Densest packings on the sodalite net that avoid given separations

The infinite sodalite net has sites (2,1,0), (1,2,0), (2,0,1), (0,2,1), (1,0,2), (0,1,2), repeated with periods (2,2,2), (2,−2,2) and (−2,2,2), with metric R² = x² + y² + z². Each site has an occupation n = 0 or 1. Pairs fall into symmetry classes, and no two particles may form a pair of an excluded class.

class | R² | example | pairs per site
1 | 2 | (2,1,0) to (1,2,0) | 2
3 | 6 | (1,2,0) to (2,0,1) | 4
4 | 8 | (2,1,0) to (0,1,2) | 2
5 | 10 | (−2,1,0) to (1,2,0) | 4
7 | 14 | (1,2,0) to (−2,0,1) | 8
8 | 16 | (−2,1,0) to (2,1,0), no site at its midpoint | 2

Bound the greatest density θ of this hard-core gas, over all configurations, when the excluded classes are {1, 3, 4}, {1, 3, 4, 5}, {1, 3, 4, 5, 7} or {1, 3, 4, 5, 7, 8}.

An inequality that holds in every state of a small cluster can be averaged over all the cluster's symmetry images. That makes it a linear constraint on θ = ⟨n⟩ in any configuration, periodic or not. Below, a, b, c, … are the values on a cluster's sites, in order, and brackets give the classes of their pairs.

Excluding {1, 3, 4}.
On the pair a (2,1,0), b (1,2,0) [excluded], ⟨(1−a)(1−b)⟩ = 1 − 2θ ≥ 0. Hence θ ≤ 1/2.
On the triangle a (2,1,0), b (1,2,0), c (2,0,1) [all pairs excluded], only one particle fits, so 1 − 3θ ≥ 0. Hence θ ≤ 1/3.
On the regular hexagon a (2,1,0), b (1,2,0), c (2,0,1), d (0,2,1), e (1,0,2), f (0,1,2) [all pairs excluded], only one particle fits, so 1 − 6θ ≥ 0. Hence θ ≤ 1/6.
With particles only at (1,2,0), with periods (2,2,2), (2,−2,2), (−2,2,2) (6-site cell, space group I-4m2), θ = 1/6 is attained.

Excluding {1, 3, 4, 5}. The bound θ ≤ 1/6 still holds.
With the same packing, θ = 1/6 is attained.

Excluding {1, 3, 4, 5, 7}. The bound θ ≤ 1/6 still holds.
With the same packing, θ = 1/6 is attained.

Excluding {1, 3, 4, 5, 7, 8}.
On a (1,0,−2), b (3,0,−2), c (0,1,−2), d (4,1,−2), e (2,0,−1), f (0,2,−1), g (4,2,−1), k (2,4,−1), l (1,−2,0), m (3,−2,0), o (2,1,0), p (1,2,0), r (3,2,0), s (2,0,1), t (0,2,1), u (4,2,1), v (2,4,1), w (1,0,2), β (3,0,2), γ (0,1,2), ζ (4,1,2), add these lines, whose means follow the arrows:
  −(a + b + f + g + t + u + w + β) − 2(c + d + γ + ζ) − 3(e + p + r + s) − 4o → −32θ
  2(es + pr) − 2(kv + lm) → 0, in a further class 2, with R² = 4
Over 245 allowed states the least sum is −4, so 1 − 8θ ≥ 0. Hence θ ≤ 1/8.
With particles only at (3,−2,0), (5,−2,0), (−2,−1,0), (−2,5,0), (4,2,1), (0,1,2), (0,3,2), (0,2,7), with periods (4,0,4), (0,8,0), (−4,0,8) (72-site cell, space group Cccm), θ = 1/9, which is 1/72 short.

excluded classes | sites in the largest cluster that the bound uses | upper bound | packing's density | gap relative to that density
{1, 3, 4} | 6 | 1/6 | 1/6 | 0
{1, 3, 4, 5} | 6 | 1/6 | 1/6 | 0
{1, 3, 4, 5, 7} | 6 | 1/6 | 1/6 | 0
{1, 3, 4, 5, 7, 8} | 21 | 1/8 | 1/9 | 13%